Ground state of 16 particles with the inverse-cube repulsion 1/r³ on a sphere under gravity

16 identical classical particles lie on the sphere ρ² + z² = 1, each with the energy U = (1 + z) (ρ is the distance from the z axis). Each of the 120 pairs adds v = 1/r³, with r the straight-line distance. Enclose the lowest energy E₀ over all configurations.

Bounds are rounded outwards (lower ones down, upper ones up). Gaps come from the printed bounds, and shares of the gap are rounded so that they add up.

The tangent in r² at r = 1.46 gives v ≥ 0.8033 − 0.22612r² (rounded outwards). All points lie in a ball of squared radius 1, so Σ_pairs r² ≤ 256, while U ≥ 0, and E₀ ≥ 38.5.

The best of 600 numerical descents (point group C3), with its particles grouped by place on the meridian, and with distances and energies from the unrounded positions:
particles | ρ | z | azimuths φ (°) | nearest r | ΣU | Σv within
1 | 0 | 1 | – | 0.96 | 2.0000 | 0
6 | 0.84 to 0.89 | 0.46 to 0.54 | 0 62 120 182 240 302 | 0.844 | 8.9815 | 11.4833
6 | 0.93 to 0.98 | −0.37 to −0.22 | 27 90 147 210 267 330 | 0.81 to 0.92 | 4.2343 | 8.5116
3 | 0.493 | −0.87 | 34 154 274 | 0.815 | 0.3907 | 4.8047
Pairs between rows add 6.0225 (1 with 2), 1.4499 (1 with 3), 0.4149 (1 with 4), 20.4684 (2 with 3), 4.0605 (2 with 4), 15.5013 (3 with 4). The total, verified and rounded up, gives E₀ ≤ 88.324.

Let K(x, x′) = Σ_m K_m(s, s′) cos m(φ − φ′), s being the place on the meridian. If each K_m is a positive semidefinite form in a few functions of s, then Σ_ij K, with i = j included, is a sum of squares. Subtracting it and sharing the one-body terms among the pairs gives E₀ ≥ 120 min [v − 2K(x, x′) + W(x) + W(x′)] with W = [U − K(x, x)]/15. With functions adapted to the trial configuration above, a semidefinite program picks K at sampled positions, and the minimum is then bounded rigorously on small cells that cover all positions. Its dual, the relaxed optimum, is a pair distribution that no configuration need have. The table gives its (uncertified) particle count and mean z in zones cut midway between the rows above. Gaps are relative to 16a|v′(a)| = 79.8, with a = 0.844 the median nearest distance.
functions for m = 0, 1, … | relaxed optimum | lower bound | gap | seconds
4 2 1 | 0.5 at 0.93, 5.18 at 0.64, 9.83 at −0.47, 0.49 at −0.87 | 66.6 | 27% | 4.3
6 3 2 2 | 0.53 at 0.98, 6.39 at 0.45, 4.63 at −0.14, 4.45 at −0.77 | 78.2 | 13% | 4.4
8 5 4 3 2 2 | 0.56 at 0.93, 5.92 at 0.53, 6.64 at −0.27, 2.88 at −0.81 | 86.96 | 1.7% | 5.6
10 8 7 5 5 4 3 2 | 1.04 at 0.93, 5.72 at 0.49, 6.34 at −0.27, 2.9 at −0.83 | 87.25 | 1.3% | 5.4
13 11 10 9 8 7 6 5 4 3 2 | 0.88 at 0.93, 5.88 at 0.49, 6.45 at −0.28, 2.79 at −0.83 | 87.518 | 1.0% | 7.5

A harmonic costs nothing on a thin ring where its own sum vanishes. On the trial's first row of 6, the unrounded angles give Σ_ij cos m(φ − φ′) = 0, 0, 0.11, 0, 0, 35.55, 0, 0, 1, 0 for m = 1 to 10. Of the best kernel's gap of 0.806 (with shares from unrounded values), 38% is the trial's Σ_ij K, led by m = 3 (18%), m = 0 (15%) and m = 6 (3%). Passing from sampled positions to whole cells loses 8%, and the rest is pairs above the minimum.

The number n of particles with z > cos(5π/32) ≈ 0.882 is 1 in the trial and 0.79 in the best kernel's relaxed optimum. Adding up the table's zones by their means would give 0.88, but the cut runs through a zone. Once n is fixed, pairs with two, one or no particles there can have separate minima. For n = 1 a new kernel gives 15 × 0.729512 + 105 × 0.729304 ≥ 87.519. One more kernel is made for n = 0 and one for n = 2 to 16 together (25 s in all), and each n takes the best bound from any kernel, the earlier ones included:
n | E, at least
0 | 87.526
1 | 87.519
2 | 87.531
3 | 87.664
4 | 87.791
5 | 87.911
6 | 88.024
7 | 88.132
8 | 88.232
9 to 16 | 88.327
Bounds above 88.324 rule out all but n = 0 to 8 for a ground state. In all, 87.519 ≤ E₀ ≤ 88.324, a gap of 1.0% against the tangent's 62%.